Zero-point energy of ²⁰⁸Pb¹⁹F from local energies

The ²Π state of ²⁰⁸Pb¹⁹F, not rotating and with electron spin ignored, is modelled in cm⁻¹ on the whole line by

H = −2.479 d²/dx² + V, V = 25950y² + 2300y⁴, y = 1 − e⁻ˣ < 1.

Here x = 1.6(r − 2.072) for a bond length r in Å, and the reduced mass 17.408 u gives the kinetic coefficient K = 2.479. V was fitted to B3LYP/def2-TZVPP energies from 1.85 to 2.42 Å (rms error 2 cm⁻¹ about its unrounded minimum) and made to keep a single well outside that range; the rounded numbers define H.

Enclose the lowest eigenvalue E₀, and test the spectroscopic formulas for ²⁰⁸Pb¹⁹F against it. All claims are about this model, not about experiment.

Bounds, including any figure marked "at least", are rounded outwards (lower ones down, upper ones up). Slacks and percentages come from the printed numbers.

Expanding, V = 25950(x² − x³ + 0.672x⁴ + …). Perturbation theory then gives levels Y₀₀ + ωₑ(v + ½) − ωₑxₑ(v + ½)², with ωₑ = 2√(2.479·25950) = 507.267385, ωₑxₑ = 2.149422 and Dunham's constant Y₀₀ = 0.082395.

A Morse curve D(y − η)² has levels (2v + 1)√(KD)(1 − η) − K(v + ½)². With D = 25970 and η = 0, V minus that curve is about −20y² + 2300y⁴, which is at least −0.044 (lowest at y = −0.066). So

E₀ ≥ √(2.479·25970) − 2.479/4 − 0.044 ≥ 253.06.

For A = d/dx + W(y), H = K A†A + U with U = V − KW² + K(1 − y)dW/dy, so E₀ ≥ min U. A linear W repeats the Morse comparison. A term wy² in W keeps U bounded below for |w| < √(2300/2.479) = 30.5. Take

W = −0.5 + 102.36y,
U ≈ 253.131 − 23.9y² + 2300y⁴.

U has minima 253.069 at y = −0.072 and 253.069 at y = 0.072, so E₀ ≥ 253.06. That is no real gain over the Morse bound. It is still 0.12 under the best upper bound below, 253.1779446. In an uncertified grid solution the discarded K⟨A†A⟩ accounts for 0.00013 cm⁻¹, and the rest is the mean of U above the bound.

From above, take φ = exp(−101.9x − 102.4e⁻ˣ). Integrating by parts, 204.8⟨yⁿ⁺¹⟩ = (1 − n)⟨yⁿ⟩ + n⟨yⁿ⁻¹⟩, so ⟨y⟩ = 0.004883, ⟨y²⟩ = 0.004882812500, ⟨y³⟩ = 2.384×10⁻⁵ and ⟨y⁴⟩ = 7.129274×10⁻⁵. The kinetic energy is 2.479·101.9/2, and

E₀ ≤ ⟨H⟩ ≈ 126.3050500 + 126.7089844 + 0.1639733, at most 253.178008.

The local energy Hφ/φ ≈ 253.23 − 44.2y² + 2300y⁴ has variance σ² = 0.10642. Also V ≥ 26000y² − 1, which puts E₁ above 755. Temple's inequality, E₀ ≥ ⟨H⟩ − σ²/(E₁ − ⟨H⟩), then lowers ⟨H⟩ by 0.10642/(755 − 253.178008) ≈ 0.0002121, to E₀ ≥ 253.177795.

Now multiply φ by a polynomial F(y). Any positive ψ gives Barta's bound E₀ ≥ min Hψ/ψ, which is the factorization with W = −ψ′/ψ; a linear program chooses F for it. Temple's bound uses the F of lowest energy (Ritz's). Each slack is the distance below 253.1779446, relative to the anharmonic shift |E₀ − ωₑ/2| = 0.456.

degree ≤ | Barta | slack | Temple | slack | Ritz (upper) | time
0 | 253.01 | 37% | 253.177795 | 0.033% | 253.178008 | 100 ms
2 | 253.06 | 26% | 253.17782 | 0.027% | 253.177981 | 300 ms
4 | 253.07 | 24% | 253.1779418 | 0.00061% | 253.1779453 | 900 ms
6 | 253.1745 | 0.76% | 253.1779445 | 2.2×10⁻⁵% | 253.1779446 | 600 ms
8 | 253.17782 | 0.027% | 253.1779445 | 2.2×10⁻⁵% | 253.1779446 | 2.1 s

Barta's certificate for degree ≤ 4 is F = 1 + 0.00034y + 0.022y² + 0.037y³ + 0.005y⁴. Its local energy dips to 253.070 at y = −0.073 and 253.070 at y = 0.065, while φ has an rms width of 0.070 in y. Sturm's theorem shows that neither F nor (H − 253.07)(Fφ)/φ has a root with y ≤ 1.

Barta's bound passes Temple's for φ alone at degree 8. For ²⁰⁸Pb¹⁹F the best enclosure is 253.1779445 ≤ E₀ ≤ 253.1779446 cm⁻¹. Hence ωₑ/2 = 253.634 is too high by at least 0.45, ωₑ/2 − ωₑxₑ/4 = 253.0963 is too low by at least 0.081 and ωₑ/2 − ωₑxₑ/4 + Y₀₀ = 253.178732 is too high by at least 0.00078.

Gaps and ratios use the printed bounds unless stated. Intermediate decimals and uncertified values are each rounded from full precision. The final lower bound is the table's at degree 6, and the worked certificates are lower rungs.